Magnetization steps of spins 1 on an 11-site fragment of the body-centred cubic lattice

All 11 sites have spin s = 1. H = Σ J Sᵢ·Sⱼ over 14 bonds:
J = 1 on 1–2, 2–5, 2–6, 3–5, 3–6, 4–7, 5–8, 6–8, 7–9, 7–10, 8–9, 8–10, 9–11, 10–11
Bound the lowest energy E(S) of each total spin. With M the total Sᶻ, which M are provably the ground state's in H − hM?

Bounds on E(S) are rounded outwards (lower ones down, upper ones up), and the largest ε is rounded up. Gaps, steps and percentages come from the printed numbers.

The polarized state has E(11) = 14×1 = 14. A magnon Σ uᵢS⁻ᵢ lowers this by ε if εuᵢ = Σⱼ J sⱼ(uᵢ − uⱼ). Here Σⱼ J sⱼ is 1 on {1,4}, 3 on {2,5,6,7,9,10}, 2 on {3,11} and 4 on {8}, which leads to ε(ε − 1)(ε − 3)²(ε³ − 8ε² + 16ε − 4)(ε⁴ − 13ε³ + 56ε² − 92ε + 44) = 0. The largest ε is the top root of ε⁴ − 13ε³ + 56ε² − 92ε + 44, just under 6.0918. With each spin split into 2s spins 1/2, magnons are bosons whose hard cores and SᶻSᶻ repulsion (J > 0) only raise the energy, so E(11 − k) ≥ 14 − 6.0918k, and ε is the saturation field.

For S = 3, split H − M into solvable pieces, whose minima add up to a lower bound. S(A) sums the spins on the sites A, and a ⊗ b → c gives the sizes of two spins and of their sum. M′ is a piece's own M:
  0.5 S₁·S₂ − 0.5M′ is least at 1 ⊗ 1 → 0: 0.5×(−2) − 0.5×0 = −1; likewise S₄·S₇
  0.5 S₂·S(1,5,6) is least at 1 ⊗ 3 → 2: 0.5×(−4) = −2; likewise S₇·S(4,9,10)
  0.5 S₈·S(5,6,9,10) is least at 1 ⊗ 4 → 3: 0.5×(−5) = −2.5
  0.5 S(2,3)·S(5,6) − 0.5M′ is least at 2 ⊗ 2 → 0: 0.5×(−6) − 0.5×0 = −3; likewise S(7,11)·S(9,10)
  0.5 S(3,8)·S(5,6) − 0.5M′ is least at 2 ⊗ 2 → 0: 0.5×(−6) − 0.5×0 = −3; likewise S(8,11)·S(9,10)
Bonds in several pieces get their full J: 2×0.5 = 1 on 1–2, 2–5, 3–5, 5–8 (and bonds equivalent by symmetry). The pieces' fields total 0.5 on 1, 4; 2×0.5 = 1 on 2, 3, 5…11. The field missing on single spins costs at most 2×0.5×1 = 1. The sum is −2×1 − 2×2 − 2.5 − 2×3 − 2×3 − 1 = −21.5, so at M = S, E(S) ≥ −21.5 + S.

A moment bound minimizes ⟨H⟩ requiring only ⟨O†O⟩ ≥ 0 for spin polynomials O of a given degree (at degree 3, scalars and vectors on connected sites), and that S² acts as S(S+1) in the moments used. From degree 2 it also uses two facts about a sector's lowest state: ⟨[H, Sᵢ·Sⱼ×Sₖ]⟩ = 0, and ⟨[O, [H, O]]⟩ ≥ 0 for O = Σ c Sᵢ·Sⱼ. At S = 3 the sizes are 21 (<0.1 s), 442 (0.4 s) and 1026 (1 s) moments. Certified bounds on E(S), with the pieces retuned for each S:
S | multiplets | magnons ≥ | pieces ≥ | degree 1 ≥ | degree 2 ≥ | degree 3 ≥ | trial ≤
10 | 10 | 7.908 | 7.500 | −5.536 | 7.806 | 7.908 | 7.909
9 | 55 | 1.816 | 1.333 | −10.143 | 2.459 | 2.636 | 2.655
8 | 209 | −4.276 | −4.000 | −14.165 | −2.172 | −1.967 | −1.922
7 | 605 | −10.368 | −8.000 | −17.624 | −6.168 | −5.950 | −5.888
6 | 1397 | −16.459 | −12.000 | −20.538 | −9.563 | −9.346 | −9.265
5 | 2640 | −22.551 | −15.334 | −22.933 | −12.376 | −12.170 | −12.073
4 | 4125 | −28.643 | −17.334 | −24.838 | −14.616 | −14.429 | −14.320
3 | 5313 | −34.735 | −18.500 | −26.290 | −16.297 | −16.140 | −16.039
2 | 5500 | −40.827 | −19.000 | −27.332 | −17.456 | −17.341 | −17.256
1 | 4213 | −46.918 | −19.000 | −28.001 | −18.130 | −18.068 | −18.048
0 | 1585 | −53.010 | −19.000 | −26.747 | −17.741 | −17.657 | −17.629

Relative to the spectrum's width, about 14 + 18.048 = 32.048, the worst gaps to the trial energies are 110% for magnons (at S = 0), 10% for pieces (at S = 5), 42% for degree 1 (at S = 10), 0.95% for degree 2 (at S = 5) and 0.34% for degree 3 (at S = 4).

M = S is lowest wherever its trial energy − hS is below the lower bound − hS′ of every other spin S′. That proves these steps below saturation:
  M = 1 between h = 0 and −17.341 + 18.048 = 0.707
  M = 2 between h = −17.256 + 18.068 = 0.812 and −16.14 + 17.256 = 1.116
  M = 3 between h = −16.039 + 17.341 = 1.302 and −14.429 + 16.039 = 1.61
  M = 4 between h = −14.32 + 16.14 = 1.82 and −12.17 + 14.32 = 2.15
  M = 5 between h = −12.073 + 14.429 = 2.356 and −9.346 + 12.073 = 2.727
  M = 6 between h = −9.265 + 12.17 = 2.905 and −5.95 + 9.265 = 3.315
  M = 7 between h = −5.888 + 9.346 = 3.458 and −1.967 + 5.888 = 3.921
  M = 8 between h = −1.922 + 5.95 = 4.028 and 2.636 + 1.922 = 4.558
  M = 9 between h = 2.655 + 1.967 = 4.622 and 7.908 − 2.655 = 5.253
  M = 10 between h = 7.909 − 2.636 = 5.273 and 14 − 7.909 = 6.091
The widest of these, at 10/11 of the full M, spans 13% of the saturation field. With the upper and lower bounds swapped, the same test shows that S = 0 is never lowest at any h ≥ 0. The graph is bipartite, so Lieb–Mattis gives S = 1 at h = 0 without any numerics.